Moment hierarchy for the spin-1 Heisenberg model on the triangle-decorated hyperoctagon lattice, J = (0.2, 1)

Spins 1 sit on the infinite hyperoctagon lattice with an extra site joined to both ends of every bond. Its 3D cell has ten sites (A1 to A4, B1 to B6), and A3(0,1,0) is A3 shifted by (0,1,0) cells. Each cell's 18 bonds form two symmetry classes:
class 1, J₁ = 0.2: A1–A2, A1–A3(0,1,0), A1–A4(0,0,−1), A2–A3, A2–A4, A3–A4(1,0,0) (original bonds, making a connected net)
class 2, J₂ = 1: A1–B1, A1–B2(0,1,0), A1–B4(0,0,−1), A2–B1, A2–B3, A2–B6, A3–B2, A3–B3, A3–B5, A4–B4, A4–B5(−1,0,0), A4–B6 (making a connected net)
H = Σ J Sᵢ·Sⱼ counts each bond once, with ħ = 1. Bound the ground-state energy per site, e.

Bounds and proved ranges are rounded outwards (lower ends down, upper ends up), and a tiny safety margin can shift even round values. Gaps and percentages come from the printed numbers.

Let c₁, c₂ be the means of ⟨S·S⟩ over each class. Then e = 0.12 c₁ + 1.2 c₂. Squares give a first bound. Their four-spin terms cancel by S×S = iS, and an unbonded pair is given its extreme S·S.
Let S be A1's spin, and L₁ the sum over A2, A3(0,1,0), A4(0,0,−1) and L₂ the sum over B1, B2(0,1,0), B4(0,0,−1). For U = −4S − L₂ + iS×L₂ and V = 4 + S·L₂,
  0 ≤ U†·U + V² = 48 + 21S·L₂ + 3L₂².
On average S·L₂ = 3c₂ and L₂² ≤ 12, so 63c₂ ≥ −84.
Let S be B1's spin, and L₂ the sum over A1, A2. For U = −2.7 S − L₂ + iS×L₂ and V = 2.7 + S·L₂,
  0 ≤ U†·U + V² = 21.87 + 13.2 S·L₂ + 3L₂².
On average S·L₂ = 2c₂ and L₂² = 4 + 2c₁, so 6c₁ + 26.4 c₂ ≥ −33.87.
Multiplying by 0.01067 and 0.02 and adding gives e ≥ −1.57368 + R, with the remainder R = −0.00021 c₂. Since c₂ ≤ 1, R ≥ −0.00021. So e ≥ −1.5739.

Any state bounds e from above. These repeat a unit along the given cell vectors, perhaps with commuting or disjoint gates on top, so that interval arithmetic can evaluate them on the infinite lattice.
optimized unit | repeated by | e ≤
ten unentangled spins | (1,0,0) (0,1,0) (0,0,1) | −1.08 + 10⁻⁶
ten spins with 18 commuting gates exp(−iθSᶻSᶻ), one a bond, in local axes | (1,0,0) (0,1,0) (0,0,1) | −1.3643
one 10-site cluster | (1,0,0) (0,1,0) (0,0,1) | −1.3457
two 10-site clusters joined by five 3-site gates | (1,1,2) (1,0,0) (0,1,0) | −1.4328

The matrix ⟨P†Q⟩ over any list of operators is positive semidefinite in every state. A ground state averaged over symmetries keeps its energy, so entries can be equated under translations and 24 point operations, and many vanish or coincide by spin symmetries and time reversal. Optimizing over the remaining entries, or moments, is a semidefinite program, whose dual certificate is verified in interval arithmetic. Lists are centred on A1 and B1, with 1 included, and reach is the sum of an operator's sites' distances from the centre, in bonds. For example, with A1, A2, B1 as sites 0 to 2, the matrix's real part, summed over components, includes
P \ Q | S₀ | S₁ | S₂ | iS₀×S₁ | iS₀×S₂
S₀ | 2 | c₁ | c₂ | −c₁ | −c₂
S₁ | c₁ | 2 | c₂ | c₁ | 0
S₂ | c₂ | c₂ | 2 | 0 | c₂
iS₀×S₁ | −c₁ | c₁ | 0 | 4 − c₁ − ⟨(S₀·S₁)²⟩ | 2c₂ − Re⟨(S₀·S₁)(S₀·S₂)⟩
iS₀×S₂ | −c₂ | 0 | c₂ | 2c₂ − Re⟨(S₀·S₁)(S₀·S₂)⟩ | 4 − c₂ − ⟨(S₀·S₂)²⟩

rung | operators added (how many at each centre) | moments | e ≥ | relative gap to −1.4328 | uncertified c₁, c₂ | seconds
1 | Sᵢ to reach 1 (7+3) | 5 | −2.1601 | 51% | 2.00, −2.00 | <0.1
2 | Sᵢ to reach 4 (91+59) | 149 | −2.1601 | 51% | 2.00, −2.00 | 0.1
3 | Sᵢ·Sⱼ on bonds to reach 4 (27+15) | 192 | −2.1601 | 51% | 2.00, −2.00 | 0.1
4 | Sᵢ×Sⱼ on bonds to reach 5 (51+31) | 408 | −1.5078 | 5.2% | 0.68, −1.32 | 0.4
5 | rank-2 SᵢSⱼ on bonds to reach 4 (27+15) | 408 | −1.5078 | 5.2% | 0.68, −1.32 | 0.4
6 | products of spins two steps apart to reach 2 (72+24) | 772 | −1.4697 | 2.6% | 0.65, −1.29 | 0.9
7 | three-spin products to reach 2 (60+4) | 1282 | −1.4522 | 1.4% | 0.68, −1.28 | 2
8 | Sᵢ×Sⱼ on bonds to reach 6 (63+39); products of spins two steps apart to reach 5 (288+168); three-spin products to reach 4 (156+68) | 4338 | −1.4482 | 1.1% | 0.68, −1.27 | 35
Rank 2 is the symmetric traceless part of the tensor product, and pairs two steps apart get all three products. Three-spin products live on connected triples, as Sᵢ(Sⱼ·Sₖ) and Sᵢ·(Sⱼ×Sₖ). The levels of a bond require −c₁ ≥ −1, but rungs 1, 2 and 3 have −2.00, −2.00 and −2.00. Rung 4 has −0.68.

Starting from rung 7's −1.4522, each group of operators is either dropped or extended by one shell, and the extensions' gains were used to choose rung 8:
operators | e ≥ if dropped | next reach (how many) | moments | e ≥ if extended
Sᵢ | −1.4625 | 5 (174+123) | 1978 | −1.4522
Sᵢ·Sⱼ on bonds | −1.4573 | 5 (51+31) | 1418 | −1.4522
Sᵢ×Sⱼ on bonds | −1.4940 | 6 (63+39) | 1426 | −1.4520
rank-2 SᵢSⱼ on bonds | −1.4522 | 5 (51+31) | 1418 | −1.4522
products of spins two steps apart | −1.4576 | 3 (108+48) | 1488 | −1.4505
three-spin products | −1.4697 | 3 (108+36) | 1685 | −1.4508
Dropping Sᵢ×Sⱼ on bonds costs most, 0.0418 or 215% of that rung's gap. Of the extensions that were run, that of products of spins two steps apart gains most, 0.0017 or 8.8% of that rung's gap.

Rung 8 raises the −1.5739 worked out above to −1.4482, with a separate certificate that isn't printed. So −1.4482 ≤ e ≤ −1.4328, which is 0.3528 to 0.3682 below the unentangled state's −1.08. Diagonalizing 10 sites with periods (1,0,0) (0,1,0) (0,0,1) gives an uncertified −1.4471. Minimizing and maximizing a mean under rung 7 and e ≤ −1.4328 bounds it too.
symmetry-averaged mean | rung 8, uncertified | best trial state | proved range
c₁ | 0.679 | 0.669 | 0.490 to 0.827
c₂ | −1.275 | −1.261 | −1.283 to −1.242
S·S on A1–A3 (2 steps) | 0.501 | not run | 0.154 to 0.729 (valid, but the solve stopped short)
S·S on A1–B3 (2 steps) | −0.630 | not run | −0.814 to −0.392 (valid, but the solve stopped short)
S·S on A1–A3(−1,0,0) (3 steps) | 0.483 | not run | −0.175 to 0.805
S·S on A1–B5 (3 steps) | −0.580 | not run | −0.860 to −0.024
S·S on A1–A2(1,0,0) (4 steps) | 0.492 | not run | not run

At other values of J₁, rung 7 and a state with commuting gates, its repeating unit and angles chosen afresh for each row, give these bounds, beside the rung's uncertified means:
J₁ | e ≥ | e ≤ | relative gap | c₁ | c₂ | S·S on A1–A3
−0.4 | −1.7304 | −1.6669 | 3.8% | 0.83 | −1.27 | 0.72
−0.2 | −1.6322 | −1.5636 | 4.4% | 0.80 | −1.28 | 0.67
0 | −1.5387 | −1.4625 | 5.2% | 0.75 | −1.28 | 0.60
0.4 | −1.3764 | −1.2692 | 8.4% | 0.57 | −1.26 | 0.38
0.6 | −1.3189 | −1.1779 | 12% | 0.37 | −1.21 | 0.18
1 | −1.3114 | −1.1011 | 19% | −0.35 | −0.92 | 0.02